The ground-state spin of Mn₁₅ as a tube of 3 stacked pentagons

Sites 1…5, 11…15 are Mn⁴⁺ (s = 3/2); sites 6…10 are Mn³⁺ (s = 2). H = Σ J Sᵢ·Sⱼ over 25 bonds (model values, cm⁻¹):
J = 40 on 11–12, 11–15, 12–13, 13–14, 14–15
J = 30 on 1–2, 1–5, 2–3, 3–4, 4–5
J = 20 on 1–6, 2–7, 3–8, 4–9, 5–10, 6–7, 6–10, 7–8, 8–9, 9–10
J = −10 on 6–11, 7–12, 8–13, 9–14, 10–15
Without diagonalizing, which total spin from 0 to 25 has the least energy E(S)? M is the total Sᶻ.

Bounds are rounded outwards (lower ones down, upper ones up) unless marked “about”. Differences and the percentage come from the printed bounds.

Lieb–Mattis fails on the loop 1–2–3–4–5–1, with its 5 antiferromagnetic bonds. A best collinear state turns 2, 4, 5, 6, 8, 11, 13 down and frustrates 4–5, 9–10, 14–15, for an energy −1637.5 + 2×237.5 = −1162.5 and |M| = 2. A matrix-product state certifies E(0) ≤ −1669.2. Any sector with a lower bound above that is out.

Split H − 100M into solvable pieces, whose minima add up to a lower bound. S(A) sums the spins on the sites A, and a ⊗ b → c gives the sizes of two spins and of their sum. M′ is a piece's own M:
  20 S₁·S₂ − 20M′ is least at 3/2 ⊗ 3/2 → 0: 20×(−3.75) − 20×0 = −75; likewise S₁·S₅, S₂·S₃, S₃·S₄ and S₄·S₅
  10 S₆·S₇ − 20M′ is least at 2 ⊗ 2 → 1: 10×(−5) − 20×1 = −70; likewise S₆·S₁₀, S₇·S₈, S₈·S₉ and S₉·S₁₀
  −10 S₆·S₁₁ is least at 2 ⊗ 3/2 → 7/2: 10×(−3) = −30; likewise S₇·S₁₂, S₈·S₁₃, S₉·S₁₄ and S₁₀·S₁₅
  40 S₁₁·S₁₂ − 50M′ is least at 3/2 ⊗ 3/2 → 1: 40×(−2.75) − 50×1 = −160; likewise S₁₁·S₁₅, S₁₂·S₁₃, S₁₃·S₁₄ and S₁₄·S₁₅
  10 S(1,7)·S(2,6) − 30M′ is least at 7/2 ⊗ 7/2 → 2: 10×(−12.75) − 30×2 = −187.5; likewise S(1,10)·S(5,6), S(2,8)·S(3,7), S(3,9)·S(4,8) and S(4,10)·S(5,9)
Bonds in several pieces get their full J: 20 + 10 = 30 on 1–2; 2×10 = 20 on 1–6, 6–7 (and bonds equivalent by symmetry). The pieces' fields total 2×30 + 2×20 = 100 on 1…10; 2×50 = 100 on 11…15. The sum is −5×75 − 5×70 − 5×30 − 5×160 − 5×187.5 = −2612.5, so at M = S, E(S) ≥ −2612.5 + 100S. That reaches −1669.2 at S ≈ 9.43, and excludes S ≥ 10.

A moment bound minimizes ⟨H⟩ requiring only ⟨O†O⟩ ≥ 0 for spin polynomials O of a given degree (at degree 3, scalars and vectors on connected sites), and that S² acts as S(S+1) in the moments used. Optimality adds two facts about a sector's lowest state: ⟨[H, Sᵢ·Sⱼ×Sₖ]⟩ = 0, and ⟨[O, [H, O]]⟩ ≥ 0 for O = Σ c Sᵢ·Sⱼ. Certified bounds on E(S) (costs are for S = 0), with a dash where one wasn't run:
S | multiplets | degree 1 (15 moments, <0.1 s) ≥ | degree 2 (618, 1 s) ≥ | + optimality (618, 1 s) ≥ | + degree 3 (3114, 17 s) ≥ | trial ≤
0 | 5,714,889 | −2258.8 | −1704.2 | −1696.0 | −1676.1 | −1669.2
1 | 1.6×10⁷ | −2250.1 | −1695.2 | −1687.2 | −1667.3 | −1656.7
2 | 2.5×10⁷ | −2232.6 | −1677.2 | −1669.0 | −1649.1 | –
3 | 3.1×10⁷ | −2206.3 | −1649.9 | – | – | –
4 | 3.4×10⁷ | −2171.3 | −1613.5 | – | – | –
5 | 3.4×10⁷ | −2127.6 | −1567.8 | – | – | –
6 | 3.1×10⁷ | −2075.1 | −1512.9 | – | – | –
7 | 2.7×10⁷ | −2013.8 | −1448.6 | – | – | –
8 | 2.1×10⁷ | −1943.8 | −1374.7 | – | – | –
9 | 1.6×10⁷ | −1865.0 | −1291.1 | – | – | –
The spins not listed are already excluded.

Degree 1 removes none; degree 2 removes S = 3 to 9; optimality removes S = 2; degree 3 removes S = 1. E(0) is enclosed to 6.9 cm⁻¹ (0.41% of 1669.2). So the ground state has S = 0, and not the collinear 2. The lowest level of another spin lies between −1667.3 + 1669.2 = 1.9 and −1656.7 + 1676.1 = 19.4 cm⁻¹ higher. In H − hM, no higher spin crosses before h = 1.9 cm⁻¹, about 2.0 T at g = 2 (0.9337 cm⁻¹ per tesla).

Uncertified, symmetrized ⟨Sᵢ·Sⱼ⟩ at S = 0 in the last relaxation (trial state in brackets), for one bond of each symmetry class: −2.25 (−2.24) on 1–2, −3.47 (−3.46) on 1–6, −3.83 (−3.81) on 6–7, 2.42 (2.47) on 6–11, −2.44 (−2.42) on 11–12.